Casimir bounds for Cr₁₄ as a hexacapped hexagonal bipyramid

All 14 sites are Cr³⁺ (s = 3/2). H = Σ J Sᵢ·Sⱼ over 36 bonds (model values, cm⁻¹):
J = 16 on 7–13, 8–14, 9–13, 10–14, 11–13, 12–14
J = 12 on 1–7, 1–12, 2–7, 2–8, 3–8, 3–9, 4–9, 4–10, 5–10, 5–11, 6–11, 6–12
J = 10 on the path 1–2–…–6, 1–6, 1–13, 1–14, 2–13, 2–14, 3–13, 3–14, 4–13, 4–14, 5–13, 5–14, 6–13, 6–14
Bound E₀, the lowest of its 2.7×10⁸ energies, by splitting H into solvable pieces.

Bounds are rounded outwards (lower ones down, upper ones up). Gaps, the slack and its shares come from the printed numbers.

If H is a sum of pieces, E₀ is at least the sum of their lowest eigenvalues. S(A) sums the spins on the sites A, so S(A)² = Σ s(s+1) + 2Σ Sᵢ·Sⱼ. Two such spins of sizes a and b, coupled to c (written a ⊗ b → c), have S(A)·S(B) = [c(c+1) − a(a+1) − b(b+1)]/2. Images are under the 12 symmetries generated by (2 6)(3 5)(7 12)(8 11)(9 10)(13 14) and (1 2)(3 6)(4 5)(8 12)(9 11).

Minimizing each bond, E₀ ≥ −18×10×(3/2)×(3/2 + 1) − 12×12×(3/2)×(3/2 + 1) − 6×16×(3/2)×(3/2 + 1) = −1575. That would need S₁₃·S(1…7,9,11) = −9×3.75 = −33.75, below its minimum −21.75.

A star is a site with some of its neighbours. A linear program shares the couplings among stars:
  5 S₁₃·S(1…7,9,11) ≥ −5×(3/2)×(27/2 + 1) = −108.75; likewise S₁₄·S(1…6,8,10,12)
  5 S₁·S(2,6,7,12,13,14) ≥ −5×(3/2)×(9 + 1) = −75 [6 images]
  7 S₇·S(1,2,13) ≥ −7×(3/2)×(9/2 + 1) = −57.75 [6 images]
  4 S₁₃·S(7,9,11) ≥ −4×(3/2)×(9/2 + 1) = −33; likewise S₁₄·S(8,10,12)
Pairs in several pieces get their full J: 2×5 = 10 on 1–2, 1–13; 7 + 5 = 12 on 1–7; 7 + 5 + 4 = 16 on 7–13 (and pairs equivalent by symmetry). So E₀ ≥ −2×108.75 − 6×75 − 6×57.75 − 2×33 = −1080. No weights do better: ⟨Sᵢ·Sⱼ⟩ = −2.5 on 1–2; −2.75 on 1–7, 7–13; −2.25 on 1–13 (and images) obeys all such inequalities at this energy. But it makes S(1,2,7,13)² = 15 + 2×(−2.5 − 3×2.75 − 2×2.25) = −15.5, below its minimum 0.

Adding triangles and tetrahedra:
  5 S(1,2,7,13)² ≥ 0 [6 images]
  2 S₇·S(1,2,13) ≥ −2×(3/2)×(9/2 + 1) = −16.5 [6 images]
  4 S₁₃·S(7,9,11) ≥ −4×(3/2)×(9/2 + 1) = −33; likewise S₁₄·S(8,10,12)
Pairs in several pieces get their full J: 10 + 2 = 12 on 1–7; 10 + 4 + 2 = 16 on 7–13 (and pairs equivalent by symmetry). Subtract the squares' s(s+1) terms, 120×3.75 = 450. So E₀ ≥ −6×16.5 − 2×33 − 450 = −615. Bicliques such as S(13,14)·S(1…6) gain nothing.

S(A)², S(B)² and S(A)·S(B) commute, so mixed pieces are solvable too, bonded or not:
  7 S₁₃·S(1…7,9,11) + 1.3 S(1…7,9,11)² is least at 3/2 ⊗ 7/2 → 2: 7×(−6.75) + 1.3×15.75 = −26.775 [2 images]
  −2.6 S(1,2,7)·S(3,4,9) + 1.1 S(1,2,7)² + 1.1 S(3,4,9)² is least at 1/2 ⊗ 1/2 → 1: −2.6×0.25 + 1.1×0.75 + 1.1×0.75 = 1 [6 images]
  5 S₇·S(1,2,13) + 1.5 S(1,2,13)² is least at 3/2 ⊗ 5/2 → 1: 5×(−5.25) + 1.5×8.75 = −13.125 [6 images]
  4 S₁₃·S(7,9,11) ≥ −4×(3/2)×(9/2 + 1) = −33; likewise S₁₄·S(8,10,12)
Pairs in several pieces get their full J: 3 + 2×2.6 + 2×2.2 − 2.6 = 10 on 1–2; 2×2.6 − 2×2.6 = 0 on 1–3, 1–4; 5 + 2.6 + 2×2.2 = 12 on 1–7; 2.6 − 2.6 = 0 on 1–8, 1–9, 7–9; 7 + 3 = 10 on 1–13; 7 + 5 + 4 = 16 on 7–13 (and pairs equivalent by symmetry). Subtract the squares' s(s+1) terms, 90×3.75 = 337.5. So E₀ ≥ −2×26.775 + 6×1 − 6×13.125 − 2×33 − 337.5 = −529.8.

Any state's mean energy bounds E₀ from above. A collinear state with 2, 4, 6…12 down frustrates 1–13, 1–14, 2–7, 2–8, 3–13, 3–14, 4–9, 4–10, 5–13, 5–14, 6–11, 6–12 and gives −6×36 − 6×27 − 12×22.5 + 6×22.5 + 6×27 = −351. In a coupled state Sᵢ acts as gᵢS(A) (projection theorem), with g = 1 at first. Joining A to B adds the energy K times the product S(A)·S(B), where K = Σ J gᵢgⱼ over the bonds between them:
  Align S(2,9) to 3: g = 1/2.
  Align S(4,11) to 3: g = 1/2.
  Align S(6,7) to 3: g = 1/2.
  Align S(8,10,12) to 9/2: g = 1/3.
  S(2,9) with S₃, 3 ⊗ 3/2 → 3/2: product (3.75 − 12 − 3.75)/2 = −6, K = 10×(1/2) + 12×(1/2) = 11, energy −66; g scales by (12 − 6)/3.75 = 8/5 and −3/5.
  S(2,3,9) with S(6,7), 3/2 ⊗ 3 → 9/2: product (24.75 − 3.75 − 12)/2 = 4.5, K = 12×(1/2)×(4/5) = 4.8, energy 21.6; g scales by (3.75 + 4.5)/24.75 = 1/3 and 2/3.
  S₁ with S(2,3,6,7,9), 3/2 ⊗ 9/2 → 3: product (12 − 3.75 − 24.75)/2 = −8.25, K = 10×(4/15) + 10×(1/3) + 12×(1/3) = 10, energy −82.5; g scales by (3.75 − 8.25)/12 = −3/8 and 11/8.
  S(8,10,12) with S₁₄, 9/2 ⊗ 3/2 → 3: product (12 − 24.75 − 3.75)/2 = −8.25, K = 3×16×(1/3) = 16, energy −132; g scales by (24.75 − 8.25)/12 = 11/8 and −3/8.
  S(8,10,12,14) with S₁₃, 3 ⊗ 3/2 → 9/2: product (24.75 − 12 − 3.75)/2 = 4.5, K = 0, energy 0; g scales by (12 + 4.5)/24.75 = 2/3 and 1/3.
  S(4,11) with S₅, 3 ⊗ 3/2 → 3/2: product (3.75 − 12 − 3.75)/2 = −6, K = 10×(1/2) + 12×(1/2) = 11, energy −66; g scales by (12 − 6)/3.75 = 8/5 and −3/5.
  S(1,2,3,6,7,9) with S(4,5,11), 3 ⊗ 3/2 → 9/2: product (24.75 − 12 − 3.75)/2 = 4.5, K = 10×(−11/40)×(4/5) + 10×(−3/5)×(11/24) + 12×(11/24)×(4/5) + 12×(11/30)×(4/5) = 2.97, energy 13.365; g scales by (12 + 4.5)/24.75 = 2/3 and 1/3.
  S(1…7,9,11) with S(8,10,12,13,14), 9/2 ⊗ 9/2 → 0: product (0 − 24.75 − 24.75)/2 = −24.75, K = 373/72, energy −4103/32.
So E₀ ≤ −2×66 + 21.6 − 82.5 − 132 + 13.365 − 4103/32 < −439.75, with S = 0.

method | certified E₀ | relative gap to −461.70
36 bonds | ≥ −1575.00 | 241%
+ 1370 stars | ≥ −1080.00 | 134%
+ 36 triangles and tetrahedra | ≥ −615.00 | 33%
+ 129 bicliques | ≥ −615.00 | 33%
16 pieces as above | ≥ −529.80 | 15%
best mixed pieces found on pairs, ≤ 6 connected sites, stars or bicliques (0.2 s) | ≥ −529.51 | 15%
SDP, ⟨O†O⟩ ≥ 0 for O linear in the spins (13 moments, <0.1 s) | ≥ −589.51 | 28%
SDP, O quadratic (412 moments, 0.5 s) | ≥ −482.63 | 4.5%
collinear | ≤ −351.00 | 24%
coupled | ≤ −439.75 | 4.8%
matrix-product state (80 multiplets kept, S = 0, 7 s) | ≤ −461.70 | 0

Uncertified ⟨Sᵢ·Sⱼ⟩, averaged over images, in the matrix-product state (coupled state in brackets): −2.32 (−2.20) on 1–2, −0.55 (−0.45) on 1–7, −0.01 (−0.03) on 1–13, −2.52 (−2.50) on 7–13. The last split's slack, −461.7 + 529.8 = 68.1, divides among its pieces by how far their means in that state (from unrounded correlations) exceed their minima:
piece | mean | minimum | share with images
5 S₇·S(1,2,13) + 1.5 S(1,2,13)² | −8.27 | −13.125 | 43%
−2.6 S(1,2,7)·S(3,4,9) + 1.1 S(1,2,7)² + 1.1 S(3,4,9)² | 5.85 | 1 | 43%
4 S₁₃·S(7,9,11) | −30.2 | −33 | 8%
7 S₁₃·S(1…7,9,11) + 1.3 S(1…7,9,11)² | −24.6 | −26.775 | 6%